Is there a gap in a qubit chain with the moves 0001 ↔ 0100 and 0111 ↔ 1110?

Each site of an infinite chain has the states |0⟩, |1⟩, and H = Σhᵢ, where hᵢ acts on 4 consecutive sites as P₁ + P₂ + P₃, with orthogonal projectors on
P₁: |0001⟩ − 3|0100⟩
P₂: 2|0111⟩ + |1110⟩
P₃: the span of |0110⟩, |1001⟩
Bound Δ, the infimum of the positive spectrum over all finite defects and domain walls between zero-energy states.

All bounds are rounded outwards (lower ones down, upper ones up). The percentage width comes from the printed bounds, as does the percentage after “at least”, which is rounded down.

The moves conserve the count N(1). Up to period 3, the repeating patterns on which no term acts are 0, 1 and 01.

Upper bounds. H maps a finite defect in such patterns only to other shapes and positions of it, and any positive level among these is at least Δ (z is the Bloch phase per step, tried at ±1). A search of hundreds of defects for low levels gave these examples:
- …0101 1010 0101… and …0101 10001 1010… form a closed class, which stays in place. On it 10H = [[29,−3], [−3,21]]. Here the lowest level is 2.
- …000 1 000… only hops, in steps of 2. On it 10H = 10 − 3z − 3z⁻¹. At z = 1 this is 2/5.
- …111 0 111… only hops, in steps of 3. On it 5H = 5 + 2z + 2z⁻¹. At z = −1 this is 1/5.
- …111 000… reaches more than 1000 shapes. Keeping 3, 10, 40, 200, 1000 of them, always adding the narrowest neighbour (widths up to 5, 8, 10, 13, 16), and minimizing ⟨H²⟩/⟨H⟩, which ignores zero modes, gives Δ ≤ 0.403, 0.158, 0.0935, 0.0414, 0.0268.

On 5 sites, h₁+h₂ splits the strings on which it acts into connected classes:
00001 00100 (and 4 more with this spectrum): [[1,−3], [−3,9]]/10, eigenvalues 0, 1
00011 01001: [[1,−3], [−3,19]]/10, characteristic polynomial 10x² − 20x + 1, eigenvalues (10 − 3√10)/10, (10 + 3√10)/10
00110 (and 6 more with this spectrum): 1
00111 01110 11100: [[4,2,0], [2,5,2], [0,2,1]]/5, eigenvalues 0, 3/5, 7/5

On 7 sites, h₁+h₂+h₃+h₄ has these lowest classes:
0000011 0001001 0001100 0100001 0100100: [[1,−3,0,0,0], [−3,20,0,−3,0], [0,0,11,0,−3], [0,−3,0,10,−3], [0,0,−3,−3,28]]/10, eigenvalues 0.0514, 0.869, 1.06, 2.12, …
0000111 0001110 0010011 0011100 0100110 0111000 1110000: [[9,4,−3,0,0,0,0], [4,11,0,4,−3,0,0], [−3,0,19,0,0,0,0], [0,4,0,10,0,4,0], [0,−3,0,0,29,0,0], [0,0,0,4,0,10,4], [0,0,0,0,0,4,2]]/10, eigenvalues 0.000848, 0.390, 0.761, 1.25, …
0001011 0100011 0101001: [[1,−3,0], [−3,10,−3], [0,−3,19]]/10, characteristic polynomial (x − 1)(100x² − 200x + 1), eigenvalues (10 − 3√11)/10, 1, (10 + 3√11)/10
1000010 1001000 (and 2 more with this spectrum): [[1,−3], [−3,19]]/10, characteristic polynomial 10x² − 20x + 1, eigenvalues (10 − 3√10)/10, (10 + 3√10)/10
1000111 1001110 1010011 1011100 1111000: [[9,4,−3,0,0], [4,20,0,4,0], [−3,0,19,0,0], [0,4,0,10,4], [0,0,0,4,2]]/10, characteristic polynomial 1250x⁵ − 7500x⁴ + 15875x³ − 13900x² + 4321x − 82, eigenvalues 0.0203, 0.678, 1.08, 1.95, …
1100111 1101110 1111100: [[9,2,0], [2,5,2], [0,2,1]]/5, characteristic polynomial (x − 1)(25x² − 50x + 1), eigenvalues (5 − 2√6)/5, 1, (5 + 2√6)/5

Lower bounds. Let εₘ be the least nonzero level of m consecutive terms with open ends. Terms more than 3 apart commute, so their products are ≥ 0, and ‖h‖ ≤ 1. Squaring the block and adding its translates, as Knabe did, then gives Δ ≥ (mεₘ − 3²)/(m − 3), which no length below makes positive. More flexibly, a semidefinite program makes Σᵢⱼhᵢhⱼ/(m − |i − j|) − γΣhᵢ/m + Y⊗1 − 1⊗Y ≥ 0 on the block, where Y acts on the excited states of m − 1 terms, within each class of strings that they connect. Over all translates Y cancels and only distant products are missing, so H² ≥ γH and Δ ≥ γ.
m | largest matrix | εₘ ≥ | in the class of | unknowns in Y | γ | seconds
4 | 8 | 0.000848 | 0000111 | 68 | fails (≈ −0.90) | 0.07
5 | 12 | 0.000903 | 00000111 | 213 | fails (≈ −0.35) | 0.1
6 | 23 | 0.000544 | 000101011 | 632 | fails (≈ −0.040) | 0.4
7 | 33 | 0.000544 | 0000101011 | 1907 | fails (≈ −0.00089) | 2
8 | 58 | 0.00006 | 00010101011 | 5869 | 0.0162 | 32
9 | 102 | 0.00006 | 000010101011 | – | not run | 0.4

What mattered at m = 8. Each version of that inequality is limited by a worst block state (uncertified), whose products at distance 0, 1, … add up to about the best γ, in units of its energy. With Y = 0 it has 46, 1, 2, 49, <1, 2, ≈0, <1% of its energy on successive terms, whereas Y forces equal shares.
version | % of its energy in the leading parts of h | products by distance | γ
Y = 0 | P₃: 50, P₂: 48, P₁: 2 | 1.000, 0.042, −0.066, −1.431, 0.0002, ≈0, ≈0, ≈0 | none
no products beyond distance 3 | P₃: 47, P₂: 28, P₁: 25 | 1.000, −0.024, −0.879, −0.260 | none
full | P₂: 57, P₃: 41, P₁: 2 | 1.0000, −0.1863, −0.7748, −0.0791, 0.0300, 0.0223, 0.0024, 0.0018 | 0.0162

So 0.0162 ≤ Δ ≤ 0.0268, a width of 40% of the upper bound. The level ε₉ ≤ 0.00007, with 15, ≈0, 16, <1, 2, 4, <1, 33, 30% of its energy on successive terms (averaged over its degenerate states), lies at least 99% below Δ: the ends put it inside the bulk gap.